First hole band in a continuum model of twisted bilayer WS₂ at 2°, with a 5 meV bias

Take a moiré period of 9.1 nm and a mass of 0.4 mₑ, rounded so that a wave p = (h, j), in reciprocal vectors 60° apart, costs 61|p|² = 61(h² + hj + j²) meV. Summing over g = (1, 0), (−1, 1), (0, −1), and with illustrative couplings, one valley's holes see −30 Σ cos(g·r + 128°) + 2.5 in layer 1 and −30 Σ cos(g·r − 128°) − 2.5 in layer 2. Tunnelling out of layer 2 multiplies by −9 Σ exp(iq·r), over q = (−1/3, −1/3), (2/3, −1/3), (−1/3, 2/3). Bloch vector k has p = k + G + K in layer 1 and k + G − K in layer 2, with K = (1/3, 1/3). G is any reciprocal vector. With bands E₁(k) ≤ E₂(k) ≤ …, bound the first one's width W and the gap Δ = min E₂ − max E₁, and test whether the band is topological.

Bounds not marked as approximate are rounded outwards (lower ones down, upper ones up), scaled squared distances up and margins down. Percentages and bounds on W and Δ come from the printed numbers.

The potential is at least −91.7 and the tunnelling at most 27 in norm, so H ≥ 61|p|² − 118.7. Using that on the waves beyond a cutoff, in the Schur complement, gives a lower matrix to set against Ritz's. At Γ and ±K, combine each wave with its turns by 120°, which takes (1, 0) to (−1, 1), and by 240°, weighted by 1, ωᵐ and ω²ᵐ, with ω = exp(2πi/3). H conserves this rotation index m, and the waves with |p|² ≤ 1/3 give these small matrices:

k | m | layer: diagonal entry | size of coupling | lowest level ≤ | with more waves
Γ | 0 | 1: 61/3 + 2.5 − 30 cos 128° ≈ 41.303; 2: 61/3 − 2.5 − 30 cos 128° ≈ 36.303 | 18 | 20.64 | [14.19, 14.20]
Γ | 1 | 1: 61/3 + 2.5 − 30 cos 248° ≈ 34.072; 2: 61/3 − 2.5 − 30 cos 248° ≈ 29.072 | 9 | 22.24 | [11.10, 11.11]
Γ | 2 | 1: 61/3 + 2.5 − 30 cos 8° ≈ −6.87; 2: 61/3 − 2.5 − 30 cos 8° ≈ −11.87 | 9 | −18.71 | [−27.99, −27.98]
K | 0 | 1: 61/3 + 2.5 − 30 cos 128° ≈ 41.30; 2: −2.5 | 9√3 | −7.48 | [−29.80, −29.79]
K | 1 | 1: 61/3 + 2.5 − 30 cos 8° ≈ −6.87 | – | −6.87 | [−21.71, −21.70]
K | 2 | 1: 61/3 + 2.5 − 30 cos 248° ≈ 34.072 | – | 34.08 | [19.52, 19.53]
−K | 0 | 1: 2.5; 2: 61/3 − 2.5 − 30 cos 128° ≈ 36.30 | 9√3 | −3.59 | [−25.08, −25.07]
−K | 1 | 2: 61/3 − 2.5 − 30 cos 8° ≈ −11.87 | – | −11.87 | [−26.61, −26.60]
−K | 2 | 2: 61/3 − 2.5 − 30 cos 248° ≈ 29.072 | – | 29.08 | [16.30, 16.31]

In the whole zone |k| ≤ 1/√3, and one lower matrix serves for all levels below −18 if the omitted waves lie higher:

waves | omitted waves at least | upper − lower for E₁ and E₂ at the corners
24 | 61(√(13/3) − 1/√3)² − 118.7 ≈ 19 | up to about 7.5
42 | 61(√(19/3) − 1/√3)² − 118.7 ≈ 111 | up to about 0.32
72 | 61(√(31/3) − 1/√3)² − 118.7 ≈ 306 | up to about 0.0038
108 | 61(√(49/3) − 1/√3)² − 118.7 ≈ 613 | up to about 1.4×10⁻⁵

The rotations and a mirror with complex conjugation leave 1/6 of the zone, a triangle with corners Γ = (0, 0), K′ = (2/3, −1/3) and K = (1/3, 1/3) (K′ is equivalent to −K). Cut it into cells, and let μ ≤ E₁ be the lower matrix's least eigenvalue. For any point c, μ − 61|k − c|² is concave in k, so its least value at the corners bounds the whole cell. With rounded entries, four triangles give E₁ ≥ −32.89:

corners | μ there | c | 61 × squared distance to c | least difference
Γ, (1/3, −1/6), (1/6, 1/6) | −27.99, −27.87, −28.72 | (0.16, 0.03) | 1.91, 2.12, 1.20 | −29.99
(1/6, 1/6), (1/3, −1/6), K | −28.72, −27.87, −29.80 | (0.33, 0.11) | 1.26, 4.62, 3.09 | −32.89
(1/3, −1/6), (1/2, 0), K | −27.87, −28.44, −29.80 | (0.33, 0.11) | 4.62, 1.37, 3.09 | −32.89
(1/3, −1/6), K′, (1/2, 0) | −27.87, −26.61, −28.44 | (0.46, −0.11) | 1.62, 2.84, 1.11 | −29.55

From above, freeze each cell's lowest state at its centre. Its energy is convex in k, so the corners prove E₁ ≤ −23.29:

corners | frozen state's energy there
Γ, (1/3, −1/6), (1/6, 1/6) | −26.19, −26.30, −26.78
(1/6, 1/6), (1/3, −1/6), K | −28.27, −23.50, −26.32
(1/3, −1/6), (1/2, 0), K | −23.29, −27.96, −26.52
(1/3, −1/6), K′, (1/2, 0) | −26.11, −24.64, −26.41

E₂ is bounded from below like E₁, after adding to the lower matrix a large multiple of the projector on the centre's lowest state, which has rank one. Conversely, E₁ ≤ −29.79228 at K, E₁ ≥ −26.60537 at K′ and E₂ ≤ −25.07103 at −K, so Δ ≤ 1.53434 and W ≥ 3.18691. The slack is the distance to that, as a share of it. Now bisect the worst cell repeatedly, each half keeping its parent's bound if that is better. Here the corner values and distances aren't rounded.

triangles, at most | min E₁ ≥ | max E₁ ≤ | min E₂ ≥ | W ≤ | slack | time
4 | −32.71 | −23.29 | −26.17 | 9.42 | 196% | 0.3 s
16 | −29.84 | −26.42 | −25.08 | 3.42 | 7.3% | 1.3 s
64 | −29.79229 | −26.60535 | −25.07211 | 3.18694 | 0.00094% | 3.4 s

So 3.18691 ≤ W ≤ 3.18694 and 1.53324 ≤ Δ ≤ 1.53434 meV. The band is isolated, with Δ/W ≥ 0.48, and has m = 2, 0 and 1 at Γ, K and −K. Up to sign, their sum is the Chern number modulo 3, so that is a multiple of 3, perhaps zero.

As the phase varies from its 128°, these are the lowest state's m and the least margin by which it lies below the next:

phase | Γ | K | −K
10° | 0, by 45 | 0, by 44 | 0, by 44
40° | 0, by 35 | 0, by 41 | 0, by 40
70° | 0, by 1.8 | 0, by 18 | 0, by 11
100° | 2, by 8.1 | 0, by 9.0 | 1, by 0.39
130° | 2, by 8.1 | 0, by 8.1 | 1, by 1.4
160° | 2, by 9.9 | 0, by 11 | 0, by 1.7

So bands 1 and 2 touch at Γ and −K between 70 and 100°, and at −K between 130 and 160°.